The spectral gap from a supersymmetric partner

On the line let W = −(1/4)e^(−x) − 1/4 + (1/2)e^x and H₋ = −d²/dx² + W² − W′. Bound the gap Δ above its ground state.

Bounds are rounded outwards (lower ones down, upper ones up). Percentages come from the rounded numbers as printed.

With Q = d/dx + W, H₋ = Q†Q annihilates the normalizable exp(−∫W). QQ† has the same spectrum without that zero, so Δ is the lowest level of H = QQ† = −d²/dx² + V, with V = W² + W′. Put y = e^(−x) > 0, so that y′ = −y and V = y²/16 + 3y/8 − 3/16 + 1/(4y) + 1/(4y²).

As H = H₋ + 2W′ and
  y(2W′ − 7/5) = y²/2 − 7y/5 + 1 = (1/2)(y − 7/5)² + 1/50 ≥ 0
the Bakry–Émery bound is Δ ≥ 7/5 = 1.4.

For real w(x), integrating ‖ψ′ + wψ‖² by parts gives H = A†A + U, with A = d/dx + w and U = V + w′ − w². As A†A ≥ 0, Δ ≥ inf U, and a number lies under U if the difference can be written with no negative term.

With w = by + a/y, U = (1/16 − b²)y² + (3/8 − b)y − 2ab − 3/16 + (a + 1/4)/y + (1/4 − a²)/y², and inf U is largest near a = 0.500 and b = −0.250. For w = 1/(2y) − y/4,
  w′ = y/4 + 1/(2y) and w² = y²/16 − 1/4 + 1/(4y²)
  U = 5y/8 + 1/16 + 3/(4y)
  y(U − 17/12) = 5y²/8 − 65y/48 + 3/4 = (5/8)(y − 13/12)² + 19/1152 ≥ 0
so Δ ≥ 17/12 > 1.41.

No orthogonality is needed for an upper bound on the partner. Take ψ = φ = y^(3/2) e^(−y), so that ψ′/φ = y − 3/2. Averaging over the normalized φ², ⟨yⁿ⁺¹⟩/⟨yⁿ⟩ = (n + 3)/2, so ⟨1/y²⟩ = 2, ⟨1/y⟩ = 1, ⟨y⟩ = 3/2 and ⟨y²⟩ = 3. Then
  kinetic = ⟨y² − 3y + 9/4⟩ = 3 − 9/2 + 9/4 = 3/4
  potential = ⟨y²/16 + 3y/8 − 3/16 + 1/(4y) + 1/(4y²)⟩ = 3/16 + 9/16 − 3/16 + 1/4 + 1/2 = 21/16
and Δ ≤ 3/4 + 21/16 = 33/16 < 2.07.

So 1.41 ≤ Δ ≤ 2.07, a gap of 36% of Δ itself. Numerically (uncertified) Δ ≈ 1.819. On the same scale the lower bounds 1.40 and 1.41 miss it by 23% and 22%, and the upper by 14%.